Band bottom of a hexagonal array of antidots with space group P3m1

A particle in the infinite continuum has H = −∇²/(4π²) + V. The cell is spanned by two unit vectors 120° apart and a perpendicular one of length 1.6. With centres in fractional coordinates, V = 0.6 in a ball of radius 0.23 centred at (0, 0, 0.15); V = 0.6 in a ball of radius 0.47 centred at (2/3, 1/3, 2/3); and V = 0 elsewhere. Bound its least energy E₀.

Bounds are rounded outwards (lower ones down, upper ones up), and each term in a sum's upper bound is rounded up. Percentage widths come from the printed numbers.

The balls fill f = (4π/3)×0.23³/(1.6×√3/2) ≈ 0.03678 and (4π/3)×0.47³/(1.6×√3/2) ≈ 0.31386 of the cell. So ⟨V⟩ ≈ 0.21038, its variance is σ² ≈ 0.08197, and 0 ≤ E₀ ≤ 0.2104. Wave vectors are listed in the reciprocal basis, so exp(2πi G·r) is periodic for integers G = (h, j, l), and |G|² = (4/3)[h² + hj + j² + (75/256)l²]. The ground state is periodic, and every wave but the constant has kinetic energy t = |G|² ≥ 0.390625. Temple's bound is ⟨V⟩ − σ²/(0.390625 − ⟨V⟩) ≥ −0.245, no better than min V. Capping all those t at 0.390625 lowers H to 0.390625 + V minus 0.390625 times the projector on the constant. So E is a lower bound if 0.390625 + V − E is positive, with harmonic mean at least 0.390625. At E = 0.0913 that mean is 1/(0.03678/0.899325 + 0.31386/0.899325 + 0.64936/0.299325) ≈ 0.39073.

The Fourier coefficients are V(G) = Σ V f F S, where F = 3(sin x − x cos x)/x³ at x = 2π|G| × radius, and S is the mean of exp(−2πi G·r) over the centres. Let w sum |V(G)|² over a set of equivalent G, so that by Parseval the w total σ². Off the constant, H ≥ t, so by the Schur complement any E below 0.390625 with Σ w/(t − E) ≤ ⟨V⟩ − E is a lower bound. Try E = 0.0993, with F and w calculated from unrounded values:

G | count | t | x | F | S | w | w/(t − 0.0993) ≤
(0, 0, 1) | 2 | 25/64 | 0.90, 1.85 | 0.921, 0.698 | 0.588 − 0.809i, −0.5 + 0.866i | 0.02478 | 0.08506
(1, 0, 0) | 6 | 4/3 | 1.67, 3.41 | 0.748, 0.229 | 1, −0.5 + 0.866i | 0.008499 | 0.00689
(0, 0, 2) | 2 | 1.5625 | 1.81, 3.69 | 0.710, 0.157 | −0.309 − 0.951i, −0.5 − 0.866i | 0.00403 | 0.00276
(1, 0, 1) | 6 | 331/192 | 1.90, 3.88 | 0.683, 0.113 | 0.588 − 0.809i, −0.5 − 0.866i | 0.005671 | 0.00350
(0, 1, 1) | 6 | 331/192 | 1.90, 3.88 | 0.683, 0.113 | 0.588 − 0.809i, 1 | 0.006370 | 0.00393
(1, 0, 2) | 6 | 139/48 | 2.46, 5.03 | 0.512, −0.059 | −0.309 − 0.951i, 1 | 0.00197 | 0.00071
(0, 1, 2) | 6 | 139/48 | 2.46, 5.03 | 0.512, −0.059 | −0.309 − 0.951i, −0.5 + 0.866i | 0.00252 | 0.00091
(0, 0, 3) | 2 | 225/64 | 2.71, 5.54 | 0.434, −0.084 | −0.951 − 0.309i, 1 | 0.00126 | 0.00037

The remaining 0.02687, or 33% of σ², has t ≥ 4 and adds at most 0.00689. The total, 0.11102, is under ⟨V⟩ − E ≥ 0.11108, so E₀ ≥ 0.0993, which beats 0.0913.

Now keep all waves below t = Λ, and write [g] for a function's matrix in them. Schur's bound subtracts ([V²] − [V]²)/(Λ − E) from [V]. Capping the kinetic energy at Λ replaces [V] by [1/(Λ + V − E)]⁻¹ − Λ + E, since a positive g is at least [1/g]⁻¹. Either way, E is a lower bound if t plus that matrix has no eigenvalue below E.

waves | Λ | Ritz (upper) | Schur | capped | width/(⟨V⟩ − E₀) | time
1 | 0.391 | 0.22 | 0.00 | 0.09 | 201% | 4 ms
23 | 2.90 | 0.1502 | 0.1397 | 0.1411 | 14% | 6 ms
43 | 4.39 | 0.1474 | 0.1429 | 0.1432 | 6.5% | 10 ms
135 | 8.85 | 0.1460 | 0.1446 | 0.1446 | 2.2% | 64 ms
391 | 52/3 | 0.14573 | 0.14520 | 0.14521 | 0.80% | 0.6 s
989 | 31.1 | 0.14558 | 0.14538 | 0.14538 | 0.31% | 8.7 s

So 0.14538 ≤ E₀ ≤ 0.14558. The table's percentages take ⟨V⟩ − E₀ as 0.0648. From 135 waves on, the width falls about as Λ^−1.5. The Ritz state has kinetic energy 0.047, and 4.5% and 12% of its weight in the two sets of balls, which fill 3.7% and 31%.

Second-order perturbation theory has Σw/t ≈ 0.06344 + 0.00637 + 0.00258 + 0.00329 + 0.00369 + 0.00068 + 0.00087 + 0.00036, plus at most 0.00672. Its energy, in [0.1223, 0.1291], is provably too low.

At other strengths:

V scaled by | ⟨V⟩ | capped, one wave | E₀ from 391 waves
−1 | −0.2104 | −0.4099 | [−0.29939, −0.29859]
0.25 | 0.0526 | 0.0411 | [0.04759, 0.04764]
1 | 0.2104 | 0.0913 | [0.14521, 0.14573]
4 | 0.8415 | 0.1232 | [0.3032, 0.3075]